A ladder of bounds on the lowest ¹A₁, ³B₂ and ¹B₂ levels of Li₂He⁶⁺ (equilateral triangle, R = 0.6 bohr)

Two electrons move in the continuum around fixed nuclei: Li(1), Li(2) and He form an equilateral triangle of side R, where R = 0.6. In atomic units Ĥ = h₁ + h₂ + 1/r₁₂, with h = −∇²/2 − 3/r_Li(1) − 3/r_Li(2) − 2/r_He. Energies omit the nuclear repulsion, 2·6/0.6 + 9/0.6 = 35. The point group is C2v, with Li(1) at (0, 0.30, −0.13), Li(2) at (0, −0.30, −0.13) and He at (0, 0, 0.39). In each of the sectors ¹A₁ (totally symmetric), ³B₂ (transforming like y) and ¹B₂, the levels are E₀ ≤ E₁ ≤ …, with each multiplet counted once. Enclose E₀.

Bounds are rounded outwards (lower ones and ρ down, upper ones up). Percentage gaps come from the printed numbers.

The simplest bound unites the centres. With the hydrogen-like g_A = −∇²/2 − 8/r_A, h = (3/8)g_Li(1) + (3/8)g_Li(2) + (1/4)g_He, so dropping the repulsion and filling each g's shells gives at least −64 for singlets (1s²) and −40 for triplets (1s 2s). The states of h below −1.5 are counted by the eigenvalues above 1 of its Birman–Schwinger kernel. Expanding that in 1950 Sturmians, with a bound on the rest, shows that eigenvalue number 31 is at most 0.944, so there are only 30: 13×a₁ + 7×b₂ + 7×b₁ + 3×a₂. Gaussian orbitals |i⟩ approximate those, and 4×a₁ + 2×b₂ + a₂ + 2×b₁ more allow for correlation. Bounds on their residuals prove h ≥ Σ eᵢ|i⟩⟨i| − 1.5(1 − P), where P projects on all 39. These are the main ones used below, with their radius about the centre of charge, their mean inverse distance from each kind of centre (which shows where they sit) and their e:

orbital | √⟨r²⟩ | ⟨1/r_Li(1)⟩ | ⟨1/r_He⟩ | e
1a₁ | 0.467 | 2.68 | 2.12 | −14.180
1b₂ | 0.665 | 2.37 | 1.47 | −8.673
2a₁ | 0.747 | 1.57 | 2.33 | −7.633
3a₁ | 1.2 | 1.09 | 0.99 | −5.138
2b₂ | 1.4 | 0.98 | 0.94 | −3.807
4a₁ | 1.3 | 0.99 | 0.99 | −3.790
3b₂ | 1.6 | 0.88 | 0.76 | −3.526

¹A₁ has 17·18/2 (a₁⊗a₁) + 9·10/2 (b₂⊗b₂) + 9·10/2 (b₁⊗b₁) + 4·5/2 (a₂⊗a₂) = 253 configurations. ³B₂ has 17·9 (a₁⊗b₂) + 9·4 (b₁⊗a₂) = 189 configurations. ¹B₂ has 17·9 (a₁⊗b₂) + 9·4 (b₁⊗a₂) = 189 configurations. Without repulsion a configuration has its bare energy, the sum of its e. A state with an electron outside P is only known to lie above −14.180 − 1.5 = −15.680, a ceiling on every bound from these orbitals. Bazley's projection restores part of the repulsion: by Cauchy–Schwarz, 1/r₁₂ is at least the operator that is (Q r₁₂ Q)⁻¹ on a set Q of configurations and 0 elsewhere, so that replacement lowers every level.

Alone in Q, a configuration is lifted by 1/⟨r₁₂⟩, which is less than its true ⟨1/r₁₂⟩, while the others stay at their bare energies. The lowest few are:

sector | configuration | bare | ⟨r₁₂⟩ | bare + 1/⟨r₁₂⟩ | ⟨1/r₁₂⟩
¹A₁ | (1a₁)² | −14.180 − 14.180 = −28.360 | 0.6013 | −26.70 | 2.16
¹A₁ | 1a₁ 2a₁ | −14.180 − 7.633 = −21.813 | 0.7310 | −20.45 | 1.81
¹A₁ | 1a₁ 3a₁ | −14.180 − 5.138 = −19.318 | 1.224 | −18.50 | 1.13
¹A₁ | 1a₁ 4a₁ | −14.180 − 3.790 = −17.970 | 1.298 | −17.20 | 0.981
³B₂ | 1a₁ 1b₂ | −14.180 − 8.673 = −22.853 | 0.8584 | −21.69 | 1.34
³B₂ | 1a₁ 2b₂ | −14.180 − 3.807 = −17.987 | 1.412 | −17.28 | 0.855
³B₂ | 1a₁ 3b₂ | −14.180 − 3.526 = −17.706 | 1.539 | −17.06 | 0.781
³B₂ | 1b₂ 2a₁ | −8.673 − 7.633 = −16.306 | 0.9515 | −15.26 | 1.22
¹B₂ | 1a₁ 1b₂ | −14.180 − 8.673 = −22.853 | 0.6207 | −21.24 | 2.18
¹B₂ | 1a₁ 2b₂ | −14.180 − 3.807 = −17.987 | 1.403 | −17.27 | 0.940
¹B₂ | 1a₁ 3b₂ | −14.180 − 3.526 = −17.706 | 1.531 | −17.05 | 0.851
¹B₂ | 1b₂ 2a₁ | −8.673 − 7.633 = −16.306 | 0.9269 | −15.23 | 1.40

With Q made of all configurations of the lowest orbitals (46 s in all), each sector's first two levels are bounded as follows:

orbitals | size of Q in ¹A₁ | E₀ ≥ | E₁ ≥ | size of Q in ³B₂ | E₀ ≥ | E₁ ≥ | size of Q in ¹B₂ | E₀ ≥ | E₁ ≥
1 | 1 | −26.697 | −21.813 | 0 | −22.853 | −17.987 | 0 | −22.853 | −17.987
2 | 2 | −26.655 | −21.813 | 1 | −21.689 | −17.987 | 1 | −21.243 | −17.987
3 | 4 | −26.631 | −20.436 | 2 | −21.688 | −17.987 | 2 | −21.237 | −17.987
4 | 5 | −26.622 | −20.436 | 2 | −21.688 | −17.987 | 2 | −21.237 | −17.987
6 | 10 | −26.576 | −20.427 | 6 | −21.657 | −17.706 | 6 | −21.201 | −17.706
9 | 18 | −26.571 | −20.413 | 13 | −21.643 | −17.272 | 13 | −21.160 | −17.247
13 | 34 | −26.562 | −20.366 | 21 | −21.641 | −17.271 | 21 | −21.159 | −17.247
30 | 153 | −26.541 | −20.345 | 112 | −21.627 | −17.246 | 112 | −21.134 | −17.218
34 | 187 | −26.529 | −20.304 | 144 | −21.612 | −17.227 | 144 | −21.082 | −17.193
39 | 253 | −26.403 | −20.209 | 189 | −21.557 | −17.206 | 189 | −20.953 | −17.161

For a normalized ψ of K symmetrized correlated Gaussians, λ = ⟨Ĥ⟩ is an upper bound and r = (Ĥ − λ)ψ is the residual. If λ < ρ ≤ E₁, then (Ĥ − E₀)(Ĥ − ρ) ≥ 0, which gives Temple's E₀ ≥ λ − ‖r‖²/(ρ − λ). Even with half its kinetic energy, h is certified to stay above −19. So with T the electrons' kinetic energy and any s > 0, Ĥ + c ≥ (T + s)/2 for c = 38 + s/2. Dividing the product by Ĥ + c discounts the residual's short wavelengths, and gives the weighted bound E₀ ≥ λ − μ(ρ + c)/(ρ − λ) for a certified μ ≥ 2⟨r|(T + s)⁻¹|r⟩. Both norms are rounded up far enough to cover the rounding of λ.

¹A₁ has ρ = −20.209, s = 10 and c = 43:

K | λ | ‖r‖² | μ | Temple's bound | weighted bound | seconds
4 | −26.189 | 38.6 | 0.196 | −32.65 | −26.936 | 0.2
8 | −26.245 | 23.5 | 0.0819 | −30.14 | −26.555 | 0.5
16 | −26.2770 | 14.2 | 0.0156 | −28.62 | −26.3356 | 1.1
32 | −26.28244 | 6.45 | 0.00236 | −27.35 | −26.29130 | 3.0
64 | −26.28324 | 2.21 | 0.000299 | −26.648 | −26.28437 | 7.4
128 | −26.283332 | 0.891 | 3.05×10⁻⁵ | −26.431 | −26.283447 | 22
256 | −26.2833416 | 0.480 | 3.89×10⁻⁶ | −26.3624 | −26.2833562 | 70

In the last row ρ − λ = 6.0743416, so the weighted bound subtracts 3.89×10⁻⁶·22.791/6.0743416 ≤ 0.0000146.

³B₂ has ρ = −17.206, s = 10 and c = 43:

K | λ | ‖r‖² | μ | Temple's bound | weighted bound | seconds
4 | −21.350 | 41.4 | 0.311 | −31.35 | −23.286 | 0.1
8 | −21.483 | 22.9 | 0.0958 | −26.84 | −22.061 | 0.2
16 | −21.522 | 13.4 | 0.0175 | −24.63 | −21.627 | 0.7
32 | −21.5286 | 8.42 | 0.00323 | −23.48 | −21.5479 | 2.5
64 | −21.52985 | 2.92 | 0.000405 | −22.206 | −21.53227 | 7.0
128 | −21.529980 | 1.09 | 5.46×10⁻⁵ | −21.783 | −21.530306 | 21
256 | −21.5299972 | 0.686 | 9.10×10⁻⁶ | −21.689 | −21.5300515 | 75

In the last row ρ − λ = 4.3239972, so the weighted bound subtracts 9.10×10⁻⁶·25.794/4.3239972 ≤ 0.0000543.

¹B₂ has ρ = −17.161, s = 10 and c = 43:

K | λ | ‖r‖² | μ | Temple's bound | weighted bound | seconds
4 | −20.595 | 49.7 | 0.402 | −35.1 | −23.620 | 0.1
8 | −20.748 | 30.1 | 0.127 | −29.14 | −21.663 | 0.3
16 | −20.792 | 17.9 | 0.0290 | −25.73 | −20.999 | 0.7
32 | −20.8030 | 7.41 | 0.00441 | −22.84 | −20.8343 | 1.5
64 | −20.80471 | 3.61 | 0.000702 | −21.796 | −20.80969 | 3.9
128 | −20.804963 | 1.44 | 7.07×10⁻⁵ | −21.201 | −20.805465 | 16
256 | −20.8049846 | 0.628 | 1.11×10⁻⁵ | −20.978 | −20.8050634 | 71

In the last row ρ − λ = 3.6439846, so the weighted bound subtracts 1.11×10⁻⁵·25.839/3.6439846 ≤ 0.0000788.

Here are the lower bounds together. In brackets is each one's gap to the best upper bound, relative to the ionization energy (the ion's ground energy, from a separate trial function, less this level's upper bound: −14.177 + 26.283 = 12.106 for ¹A₁, −14.177 + 21.529 = 7.352 for ³B₂, −14.177 + 20.804 = 6.627 for ¹B₂).

method | ¹A₁ | ³B₂ | ¹B₂
united centres | −64 (312%) | −40 (251%) | −64 (652%)
bare | −28.360 (17%) | −22.853 (18%) | −22.853 (31%)
Bazley, one configuration | −26.697 (3.4%) | −21.689 (2.2%) | −21.243 (6.6%)
Bazley, 39 orbitals | −26.403 (0.99%) | −21.557 (0.37%) | −20.953 (2.2%)
Temple | −26.3624 (0.65%) | −21.689 (2.2%) | −20.978 (2.6%)
weighted | −26.2833562 (0.00012%) | −21.5300515 (0.00074%) | −20.8050634 (0.0012%)
E₀ ∈ | [−26.2833562, −26.2833416] | [−21.5300515, −21.5299972] | [−20.8050634, −20.8049846]

³B₂ − ¹A₁ is in [4.7532901, 4.7533590], and the first row whose bound on ³B₂ proves that order is "bare". ¹B₂ − ¹A₁ is in [5.4782782, 5.4783716], and the first row whose bound on ¹B₂ proves that order is "bare". Adding 35 for the centres puts ¹A₁ above 8.716, at least 17.716 above separated ground-state Li²⁺ + Li²⁺ + He²⁺ (−9/2 − 9/2 = −9). Adding 35 for the centres puts ³B₂ above 13.469, at least 22.469 above separated ground-state Li²⁺ + Li²⁺ + He²⁺. The lowest triplet is ³B₂, as the same methods give ³A₁ ≥ −20.577, ³B₁ ≥ −19.337 and ³A₂ ≥ −16.901. The last trial functions have these means, which are not bounds (Σ runs over the electrons, and equivalent centres are averaged):

state | kinetic energy | r₁₂ | 1/r₁₂ | Σ1/r_Li(1) | Σ1/r_He
¹A₁ | 11.415 | 0.645 | 1.982 | 5.216 | 4.192
³B₂ | 13.832 | 0.892 | 1.292 | 4.931 | 3.534
¹B₂ | 12.842 | 0.705 | 1.904 | 4.741 | 3.552